The spectral gap from a supersymmetric partner

(a) On the line let W = 2x³ + (1/2)x|x| − x and H₋ = −d²/dx² + W² − W′. Bound the gap Δ above its ground state.
(b) As in (a), with W = 2x³ + x|x| − x.
(c) As in (a), with W = 2x³ + (3/2)x|x| − x.

Bounds are rounded outwards (lower ones down, upper ones up). Percentages come from the rounded numbers as printed.

(a) With Q = d/dx + W, H₋ = Q†Q annihilates the normalizable exp(−∫W). QQ† has the same spectrum without that zero, so Δ is the lowest level of H = QQ† = −d²/dx² + V, with V = W² + W′. V and its ground state are even, so only x > 0 is written. For x > 0, V = 4x⁶ + 2x⁵ − 15x⁴/4 − x³ + 7x² + x − 1.

The Bakry–Émery bound Δ ≥ inf 2W′ says nothing, as 2W′ = 12x² + 2x − 2 gets down to about −2.0.

For real w(x), integrating ‖ψ′ + wψ‖² by parts gives H = A†A + U, with A = d/dx + w and U = V + w′ − w² (w(0) = 0 leaves no boundary term). As A†A ≥ 0, Δ ≥ inf U, and a number lies under U if the difference can be written with no negative term.

With w = ax, U = 4x⁶ + 2x⁵ − 15x⁴/4 − x³ + (7 − a²)x² + x + a − 1, and inf U is largest near a = 2.75. For w = 68x/25,
  w′ = 68/25 and w² = 4624x²/625
  U = 4x⁶ + 2x⁵ − 15x⁴/4 − x³ − 249x²/625 + x + 43/25
  U − 43/25 = 4x⁶ + 2x⁵ − 15x⁴/4 − x³ − 249x²/625 + x = x²(x − 2/3)²(4x² + 22x/3 + 17/4) + (38/27)x(x − 5/6)² + 2956x²/50625 + 11x/486 ≥ 0
so Δ ≥ 43/25 = 1.72.

No orthogonality is needed for an upper bound on the partner. The state ψ = e^(−a²x²/2) has ⟨xⁿ⁺²⟩/⟨xⁿ⟩ = (n + 1)/(2a²) and ⟨x⟩ = 1/(√π·a), and kinetic energy a²/2. So ⟨H⟩ = a²/2 + 15/(2a⁶) + 4/(√π·a⁵) − 45/(16a⁴) − 1/(√π·a³) + 7/(2a²) + 1/(√π·a) − 1, which has a minimum near a = 1.78, and a = 7/4 gives Δ ≤ 49/32 + 30720/117649 + 4096/(16807√π) − 720/2401 − 64/(343√π) + 8/7 + 4/(7√π) − 1 < 1.990.

So 1.720 ≤ Δ ≤ 1.990, a gap of 14% of Δ itself. Numerically (uncertified) Δ ≈ 1.9648. On the same scale the lower bound misses it by 12%, and the upper by 1.3%.

(b) For x > 0, V = 4x⁶ + 4x⁵ − 3x⁴ − 2x³ + 7x² + 2x − 1.

The Bakry–Émery bound Δ ≥ inf 2W′ says nothing, as 2W′ = 12x² + 4x − 2 gets down to about −2.0.

With w = ax, U = 4x⁶ + 4x⁵ − 3x⁴ − 2x³ + (7 − a²)x² + 2x + a − 1, and inf U is largest near a = 3.05. For w = 91x/30,
  w′ = 91/30 and w² = 8281x²/900
  U = 4x⁶ + 4x⁵ − 3x⁴ − 2x³ − 1981x²/900 + 2x + 61/30
  U − 61/30 = 4x⁶ + 4x⁵ − 3x⁴ − 2x³ − 1981x²/900 + 2x = x²(x − 2/3)²(4x² + 28x/3 + 23/3) + (110/27)x(x − 7/10)² + 257x²/2700 + x/270 ≥ 0
so Δ ≥ 61/30 > 2.033.

With w = kx³ + bx² + ax, U = (4 − k²)x⁶ + (4 − 2bk)x⁵ − (2ak + b² + 3)x⁴ − (2ab + 2)x³ + (−a² + 3k + 7)x² + (2b + 2)x + a − 1, and inf U is largest near a = 3.37, b = −1.31 and k = 1.66. For w = 8x³/5 − 5x²/4 + 67x/20,
  w′ = 24x²/5 − 5x/2 + 67/20 and w² = 64x⁶/25 − 4x⁵ + 4913x⁴/400 − 67x³/8 + 4489x²/400
  U = 36x⁶/25 + 8x⁵ − 6113x⁴/400 + 51x³/8 + 231x²/400 − x/2 + 47/20
  U − 23/10 = (x − 3/4)²[(x − 1/6)²(36x²/25 + 266x/25 + 72959/30900) + (76729/278100)(x − 161/554)²] + 37x⁴/2160 + x³/135 ≥ 0
so Δ ≥ 23/10 = 2.3.

The state ψ = e^(−a²x²/2) has ⟨xⁿ⁺²⟩/⟨xⁿ⟩ = (n + 1)/(2a²) and ⟨x⟩ = 1/(√π·a), and kinetic energy a²/2. So ⟨H⟩ = a²/2 + 15/(2a⁶) + 8/(√π·a⁵) − 9/(4a⁴) − 2/(√π·a³) + 7/(2a²) + 2/(√π·a) − 1, which has a minimum near a = 1.86, and a = 9/5 gives Δ ≤ 81/50 + 78125/354294 + 25000/(59049√π) − 625/2916 − 250/(729√π) + 175/162 + 10/(9√π) − 1 < 2.379.

So 2.300 ≤ Δ ≤ 2.379, a gap of 3.4% of Δ itself. Numerically (uncertified) Δ ≈ 2.3465. On the same scale the lower bounds 2.033 and 2.300 miss it by 13% and 2.0%, and the upper by 1.4%.

(c) For x > 0, V = 4x⁶ + 6x⁵ − 7x⁴/4 − 3x³ + 7x² + 3x − 1.

The Bakry–Émery bound Δ ≥ inf 2W′ says nothing, as 2W′ = 12x² + 6x − 2 gets down to about −2.0.

With w = ax, U = 4x⁶ + 6x⁵ − 7x⁴/4 − 3x³ + (7 − a²)x² + 3x + a − 1, and inf U is largest near a = 3.36. For w = 10x/3,
  w′ = 10/3 and w² = 100x²/9
  U = 4x⁶ + 6x⁵ − 7x⁴/4 − 3x³ − 37x²/9 + 3x + 7/3
  U − 7/3 = 4x⁶ + 6x⁵ − 7x⁴/4 − 3x³ − 37x²/9 + 3x = x(x − 2/3)²(4x³ + 177x²/16 + 11x + 27/4) + 13x⁵/48 + 2x⁴/9 ≥ 0
so Δ ≥ 7/3 > 2.333.

With w = kx³ + bx² + ax, U = (4 − k²)x⁶ + (6 − 2bk)x⁵ − (2ak + b² + 7/4)x⁴ − (2ab + 3)x³ + (−a² + 3k + 7)x² + (2b + 3)x + a − 1, and inf U is largest near a = 3.71, b = −1.58 and k = 2.00. For w = 2x³ − 49x²/30 + 56x/15,
  w′ = 6x² − 49x/15 + 56/15 and w² = 4x⁶ − 98x⁵/15 + 15841x⁴/900 − 2744x³/225 + 3136x²/225
  U = 188x⁵/15 − 4354x⁴/225 + 2069x³/225 − 211x²/225 − 4x/15 + 41/15
  U − 537/200 = (x − 5/8)²[(x − 1/4)²(188x/15 + 131/225) + 2(x − 1/5)² + 7x/3600 + 1/360] + 9x/5120 + 137/76800 ≥ 0
so Δ ≥ 537/200 = 2.685.

The state ψ = e^(−a²x²/2) has ⟨xⁿ⁺²⟩/⟨xⁿ⟩ = (n + 1)/(2a²) and ⟨x⟩ = 1/(√π·a), and kinetic energy a²/2. So ⟨H⟩ = a²/2 + 15/(2a⁶) + 12/(√π·a⁵) − 21/(16a⁴) − 3/(√π·a³) + 7/(2a²) + 3/(√π·a) − 1, which has a minimum near a = 1.94, and a = 2 gives Δ ≤ 2 + 15/128 + 3/(8√π) − 21/256 − 3/(8√π) + 7/8 + 3/(2√π) − 1 < 2.757.

So 2.685 ≤ Δ ≤ 2.757, a gap of 2.6% of Δ itself. Numerically (uncertified) Δ ≈ 2.7253. On the same scale the lower bounds 2.333 and 2.685 miss it by 14% and 1.5%, and the upper by 1.2%.